Density inequalities against level counting for At

In atomic units and in the continuum, 85 electrons around a fixed charge 85 have H = Σ (pᵢ²/2 − 85/rᵢ) + Σ 1/rᵢⱼ, with 3570 pairs. Bound the lowest energy E.

Final and intermediate bounds are rounded outwards (lower ones down, upper ones up) unless marked ≈, with the constant K rounded down. Gaps come from the printed bounds.

1. No repulsion. The kinetic energy at density ρ is at least K∫ρ^(5/3) (Lieb–Thirring), with K = 2.23 (Frank, Hundertmark, Jex and Nam), and Kρ^(5/3) − Wρ ≥ −cW₊^(5/2) with c = 0.4(0.6/K)^(3/2). Here c ≤ 0.0559. Write 85/r = W + 85/0.46, so that W > 0 only for r < 0.46 and ∫W₊^(5/2) = (5π²/4)·85^(5/2)·√0.46 ≤ 557400. Then E ≥ −0.0559·557400 − 85·85/0.46 ≥ −46870.

2. Screening. By Lieb and Oxford, Σ 1/rᵢⱼ averages at least the Hartree energy D less 1.68∫ρ^(4/3). Since 1.68ρ^(4/3) ≤ 0.06ρ^(5/3) + 0.84²ρ/0.06, that costs 0.84²·85/0.06 = 999.6 and leaves K = 2.17, with c ≤ 0.0582. By convexity D ≥ ∫ρu/r − ½∫u′²dr for any u(r) with u(0) = 0.
Take u = 85 − 85(1 − x)² for x = r/0.42 below 1, and u = 85 beyond. Then (85 − u)/r = W, with W = 85(1 − x)²/r inside and W = 0 outside.
½∫u′²dr = (85²·4/3)/0.84 ≤ 11470 and ∫W₊^(5/2) = 4π·(512/693)·85^(5/2)·√0.42 ≤ 400800, so
E ≥ −0.0582·400800 − 11470 − 999.6 ≥ −35800.
With u = 85 − 85/(1 + 3.7r)² the potential left over has rW = 85/(1 + 3.7r)².
½∫u′²dr = 2·85²·3.7/5 ≤ 10700 and ∫W₊^(5/2) = (35π²/32)·85^(5/2)/√3.7 ≤ 373900, so
E ≥ −0.0582·373900 − 10700 − 999.6 ≥ −33470.

3. Counting levels instead. Without repulsion the electrons fill the shells −7225/(2n²) as 2, 8, 18, 32, 25, and E ≥ −(7225/2)·(2 + 8/4 + 18/9 + 32/16 + 25/25) = −65025/2 ≥ −32520.

4. A trial state. For this bound, take the filling 1s² 2p⁶ 2s² 3d¹⁰ 3s² 3p⁶ 4f¹⁴ 4s² 4p⁶ 4d¹⁰ 5g¹⁸ 5s² 5p⁵, which needn't be the atom's own. Average over determinants and drop exchange. By Newton's theorem each pair repels by at most ⟨1/r⟩ of its later member, so each subshell sees a point charge Z* and can be hydrogenic. Within a nodeless one there is a further factor 1 − C(4n, 2n)/16ⁿ, at most 5/8 for 1s, 0.73 for 2p, 0.78 for 3d, 0.81 for 4f and 0.83 for 5g. Some combination of hydrogenic 2p, 3p, 4p and 5p is orthogonal to the 2p, 3p and 4p already chosen, and serves as 5p with energy at most −Z*²/50; likewise for 2s, 3s, 3p, 4s, 4p, 4d and 5s.
1s²: Z* = 85 − 5/16 = 84.6875, energy −2·84.6875²/2 ≤ −7171
2p⁶: Z* = 85 − 2 − 2.5·0.73 = 81.175, energy −6·81.175²/8 ≤ −4942
2s²: Z* = 85 − 8 − 0.5 = 76.5, energy −2·76.5²/8 ≤ −1463
3d¹⁰: Z* = 85 − 10 − 4.5·0.78 = 71.49, energy −10·71.49²/18 ≤ −2839
3s²: Z* = 85 − 20 − 0.5 = 64.5, energy −2·64.5²/18 ≤ −462
3p⁶: Z* = 85 − 22 − 2.5 = 60.5, energy −6·60.5²/18 ≤ −1220
4f¹⁴: Z* = 85 − 28 − 6.5·0.81 = 51.735, energy −14·51.735²/32 ≤ −1170
4s²: Z* = 85 − 42 − 0.5 = 42.5, energy −2·42.5²/32 ≤ −112
4p⁶: Z* = 85 − 44 − 2.5 = 38.5, energy −6·38.5²/32 ≤ −277
4d¹⁰: Z* = 85 − 50 − 4.5 = 30.5, energy −10·30.5²/32 ≤ −290
5g¹⁸: Z* = 85 − 60 − 8.5·0.83 = 17.945, energy −18·17.945²/50 ≤ −115
5s²: Z* = 85 − 78 − 0.5 = 6.5, energy −2·6.5²/50 ≤ −1.6
5p⁵: Z* = 85 − 80 − 2 = 3, energy −5·3²/50 = −0.9
The sum is −20063.5, and rounding up, E ≤ −20060.

Result: −32520 ≤ E ≤ −20060. Relative to the trial state's total binding, 20060, the gaps are 134% (Lieb–Thirring), 78.5% (quadratic screening), 66.8% (algebraic screening) and 62.1% (bare shells). A numerical mean field gives −21270 (uncertified), 11250 above the lower bound and 1210 below the upper. Steps 1 and 3 bound the same operator, and step 1 is 14350 lower. With its radius retuned it scales as 1/K, so the semiclassical K = 2.871 would give −46870·2.23/2.871 ≈ −36400. Screening wins back 13400, which is less than that loss of 14350.

Second case. Density inequalities against level counting for U⁷⁺. 85 electrons around a fixed charge 92 have H = Σ (pᵢ²/2 − 92/rᵢ) + Σ 1/rᵢⱼ, with 3570 pairs.

1. No repulsion. Here c ≤ 0.0559. Write 92/r = W + 92/0.43, so that W > 0 only for r < 0.43 and ∫W₊^(5/2) = (5π²/4)·92^(5/2)·√0.43 ≤ 656800. Then E ≥ −0.0559·656800 − 85·92/0.43 ≥ −54910.

2. Screening. By Lieb and Oxford, Σ 1/rᵢⱼ averages at least the Hartree energy D less 1.68∫ρ^(4/3). Since 1.68ρ^(4/3) ≤ 0.06ρ^(5/3) + 0.84²ρ/0.06, that costs 0.84²·85/0.06 = 999.6 and leaves K = 2.17, with c ≤ 0.0582. By convexity D ≥ ∫ρu/r − ½∫u′²dr for any u(r) with u(0) = 0.
Take u = 92 − 7x − 92(1 − x)² for x = r/0.4 below 1, and u = 85 beyond. Then (92 − u)/r = W + 7/0.4, with W = 92(1 − x)²/r inside and W ≤ 0 outside.
½∫u′²dr = (92²·4/3 − 2·7·92 + 7²)/0.8 ≤ 12560 and ∫W₊^(5/2) = 4π·(512/693)·92^(5/2)·√0.4 ≤ 476800, so
E ≥ −0.0582·476800 − 12560 − 85·7/0.4 − 999.6 ≥ −42800.
Take u = 92 − 7x − 92(1 − x)⁴ for x = r/0.7 below 1, and u = 85 beyond. Then (92 − u)/r = W + 7/0.7, with W = 92(1 − x)⁴/r inside and W ≤ 0 outside.
½∫u′²dr = (92²·16/7 − 2·7·92 + 7²)/1.4 ≤ 12940 and ∫W₊^(5/2) = 4π·(524288/969969)·92^(5/2)·√0.7 ≤ 461400, so
E ≥ −0.0582·461400 − 12940 − 85·7/0.7 − 999.6 ≥ −41650.

3. Counting levels instead. Without repulsion the electrons fill the shells −4232/n² as 2, 8, 18, 32, 25, and E ≥ −4232·(2 + 8/4 + 18/9 + 32/16 + 25/25) ≥ −38090.

4. A trial state.
1s²: Z* = 92 − 5/16 = 91.6875, energy −2·91.6875²/2 ≤ −8406
2p⁶: Z* = 92 − 2 − 2.5·0.73 = 88.175, energy −6·88.175²/8 ≤ −5831
2s²: Z* = 92 − 8 − 0.5 = 83.5, energy −2·83.5²/8 ≤ −1743
3d¹⁰: Z* = 92 − 10 − 4.5·0.78 = 78.49, energy −10·78.49²/18 ≤ −3422
3s²: Z* = 92 − 20 − 0.5 = 71.5, energy −2·71.5²/18 ≤ −568
3p⁶: Z* = 92 − 22 − 2.5 = 67.5, energy −6·67.5²/18 ≤ −1518
4f¹⁴: Z* = 92 − 28 − 6.5·0.81 = 58.735, energy −14·58.735²/32 ≤ −1509
4s²: Z* = 92 − 42 − 0.5 = 49.5, energy −2·49.5²/32 ≤ −153
4p⁶: Z* = 92 − 44 − 2.5 = 45.5, energy −6·45.5²/32 ≤ −388
4d¹⁰: Z* = 92 − 50 − 4.5 = 37.5, energy −10·37.5²/32 ≤ −439
5g¹⁸: Z* = 92 − 60 − 8.5·0.83 = 24.945, energy −18·24.945²/50 ≤ −224
5s²: Z* = 92 − 78 − 0.5 = 13.5, energy −2·13.5²/50 ≤ −7.2
5p⁵: Z* = 92 − 80 − 2 = 10, energy −5·10²/50 = −10
The sum is −24218.2, and rounding up, E ≤ −24210.

Result: −38090 ≤ E ≤ −24210. Relative to the trial state's total binding, 24210, the gaps are 127% (Lieb–Thirring), 76.8% (quadratic screening), 72.0% (quartic screening) and 57.3% (bare shells). A numerical mean field gives −25650 (uncertified). Steps 1 and 3 bound the same operator, and step 1 is 16820 lower. With its radius retuned it scales as 1/K, so the semiclassical K = 2.871 would give −54910·2.23/2.871 ≈ −42700. Screening wins back 13260, which is less than that loss of 16820.